Bosons with frustrated hopping on the cross-linked ladder at fixed chemical potential: moment bootstrap

Each site of the infinite cross-linked ladder (two legs, with both diagonals in every square) holds any number of bosons, n = b†b. A site has 2 leg bonds, 1 rung bond and 2 diagonal bonds.
H = Σ_leg (b_i†b_j + h.c.) + ½ Σ_rung (b_i†b_j + h.c.) + Σ_diagonal (b_i†b_j + h.c.) + 3 Σ n_i(n_i − 1) − (15/2) Σ n_i.
Bound e, the lowest energy per site over all particle numbers.

Bounds and proved ranges are rounded outwards (lower ends down, upper ends up). Gaps come from the rounded bounds.

For a first lower bound, dropping (b_i + b_j)†(b_i + b_j) ≥ 0 from every bond leaves 3n(n − 1) − 12n on each site. For n = 0, 1, 2, … this convex function starts 0, −12, −18, −18, −12, so e ≥ −18.

Trial states give the upper bounds −12.959 from a mean-field product with ⟨n⟩ = 2.17 and |⟨b⟩| = 1.35; −13.037 from a product of clusters of 4 sites; −13.076, −13.157, −13.171 and −13.172 from matrix-product states of bond dimension 2, 4, 8 and 12.

The bootstrap works with the moments of a large periodic lattice's ground state, which stays a ground state when averaged over the space group, complex conjugation and the global phase. Let 1 be a neighbour of site 0 across a leg bond, 2 be a neighbour across a rung bond and 3 be a neighbour across a diagonal bond, and average over the choices. Then
e = −(15/2)⟨n⟩ + 3⟨b†²b²⟩ + 2⟨b₀†b₁⟩ + ½⟨b₀†b₂⟩ + 2⟨b₀†b₃⟩.
Minimizing this under constraints that the ground state obeys gives a lower bound. For any operators O, the matrix ⟨O†O′⟩ is positive (positivity), and ⟨[H, O]⟩ = 0 (stationarity). As no O can lower the energy, the matrix G(O, O′) = ½⟨O†[H, O′] + O′†[H, O]⟩ is positive too (stability). For example,
G(b, b) = (15/2)⟨n⟩ − 6⟨b†²b²⟩ − 2⟨b₀†b₁⟩ − ½⟨b₀†b₂⟩ − 2⟨b₀†b₃⟩
G(b†, b†) = −15/2 + (9/2)⟨n⟩ + 6⟨b†²b²⟩ + 2⟨b₀†b₁⟩ + ½⟨b₀†b₂⟩ + 2⟨b₀†b₃⟩
G(n, n) = −2⟨b₀†b₁⟩ − ½⟨b₀†b₂⟩ − 2⟨b₀†b₃⟩
G(b², b²) = 9⟨b†²b²⟩ − 12⟨b†³b³⟩ − 4⟨b₀†²b₀b₁⟩ − ⟨b₀†²b₀b₂⟩ − 4⟨b₀†²b₀b₃⟩
G(b†b², b†b²) = (3/2)⟨b†²b²⟩ − (21/2)⟨b†³b³⟩ − 6⟨b†⁴b⁴⟩ − 4⟨b₀†²b₀b₁⟩ − ⟨b₀†²b₀b₂⟩ − 4⟨b₀†²b₀b₃⟩ − 2⟨b₀†³b₀²b₁⟩ − ½⟨b₀†³b₀²b₂⟩ − 2⟨b₀†³b₀²b₃⟩
G(b†², b†²) = −18 + 36⟨n⟩ + 63⟨b†²b²⟩ + 12⟨b†³b³⟩ + 8⟨b₀†b₁⟩ + 2⟨b₀†b₂⟩ + 8⟨b₀†b₃⟩ + 4⟨b₀†²b₀b₁⟩ + ⟨b₀†²b₀b₂⟩ + 4⟨b₀†²b₀b₃⟩
G(b, b†b²) = (3/2)⟨b†²b²⟩ − 6⟨b†³b³⟩ − 2⟨b₀†²b₀b₁⟩ − ½⟨b₀†²b₀b₂⟩ − 2⟨b₀†²b₀b₃⟩

The first rung is positivity for the operators 1, b₀², b₀³, and b, b† and n on site 0 and its 5 neighbours. Later rungs add stationarity and stability, which grow with the moments in use, and these groups of operators with their adjoints (not counting any that the first rung has):
hops (10 operators): b_i†b_j, n_j on bonds at site 0
far (48 operators): b within seven steps
cubics (52 operators): b_i, n_i b_i, n_i b_j, b_i†b_j² on the hops' bonds
pairs (21 operators): b_i², b_i b_j there
quartics (31 operators): b_i†²b_i², b_i†²b_i b_j, n_i n_j there
integers: ⟨O†(n₀ − m)(n₀ − m − 1)O′⟩ is positive, for m = 0…3 and O of degree 2 or less
Each dual certificate is checked in interval arithmetic. Its residual is controlled by a priori bounds ⟨b†ᵏbᵏ⟩ ≤ 3.0, 6.0, 11, 14, … for k = 1, 2, …, which follow from G(bᵏ, bᵏ) ≥ 0.

Each row keeps the earlier constraints. Where there was a choice, the first column shows the gap that each candidate would leave, and the best was taken. Gaps to −13.172 are relative to the size of the best trial state's hopping energy, which is 6.52.
gap if added | added | moments | largest matrix | e ≥ | gap | seconds (other candidates excluded)
– | first rung | 13 | 7 | −16.334 | 48% | 0.02
– | stationarity and stability | 20 | 7 | −16.334 | 48% | 0.02
hops 7.9%, far 48%, cubics 12%, pairs 48%, quartics 30%, integers 43% | hops | 124 | 17 | −13.690 | 7.9% | 0.08
far 7.9%, cubics 5.2%, pairs 5.6%, quartics 4.2%, integers 7.9% | quartics | 344 | 48 | −13.444 | 4.2% | 0.2
far 4.2%, cubics 3.5%, pairs 4.2%, integers 4.0% | cubics | 764 | 48 | −13.403 | 3.5% | 2
far 1.9%, pairs 3.5%, integers 3.5% | far | 1522 | 56 | −13.299 | 1.9% | 7
pairs 1.9%, integers 1.9% | pairs | 1522 | 56 | −13.299 | 1.9% | 8
– | integers | 1522 | 56 | −13.297 | 1.9% | 10
The last rung has 225 stationarity equations. Its gap is 6.0% without stability, 4.0% without cubics, 3.7% without quartics, 3.5% without far, 3.4% without hops, 2.0% without stationarity and still 1.9% without pairs or without integers.

Some optimal moments of the first and last rungs follow. They are uncertified, and quantities at an optimum use their unrounded values. Extremizing a moment on the last rung, with the energy held below the best trial state's, proves a range for it. A dash marks a first-rung moment that isn't in e, or a range that wasn't calculated.
moment | first rung | last rung | proved range
⟨n⟩ | 2.33 | 2.18 | 2.09 to 2.27
⟨b†²b²⟩ | 3.11 | 3.18 | 2.91 to 3.50
⟨b₀†b₁⟩ | −2.33 | −1.85 | −1.94 to −1.69
⟨b₀†b₂⟩ | 2.333 | 1.779 | –
⟨b₀†b₃⟩ | −2.333 | −1.849 | –
⟨n₀n₁⟩ | – | 4.610 | –
⟨b†³b³⟩ | – | 2.746 | –
At the last optimum, G(b, b†b²)² ≤ G(b, b) G(b†b², b†b²) reads 0.0675² ≤ 3.77 × 3.92. The density is strictly between 2 and 3, which excludes a Mott insulator of integer filling. In all, −13.297 ≤ e ≤ −13.172. Fitted to the last rung's moments, the operator A ≈ b₀ + 0.82n₀b₀ + 0.72 Σ_leg b_j + 0.61 Σ_rung b_j + 0.72 Σ_diagonal b_j − 0.098n₀ Σ_leg b_j − 0.096n₀ Σ_rung b_j − 0.098n₀ Σ_diagonal b_j + 0.16 Σ_leg n_j b_j + 0.16 Σ_rung n_j b_j + 0.16 Σ_diagonal n_j b_j has ⟨A†A⟩ = 0.0046 before rounding, against 2.2 for its first term alone, so its square is a nearly tight constraint.

With stationarity, stability, hops, quartics and cubics added, at other chemical potentials:
coefficient of Σ n | e ≥ | trial state's e | ⟨n⟩
−9/2 | −7.62 | −7.41 | 1.51 to 1.80
−6 | −10.32 | −10.09 | 1.77 to 2.06
−9 | −16.88 | −16.63 | 2.30 to 2.57
−21/2 | −20.74 | −20.47 | 2.55 to 2.82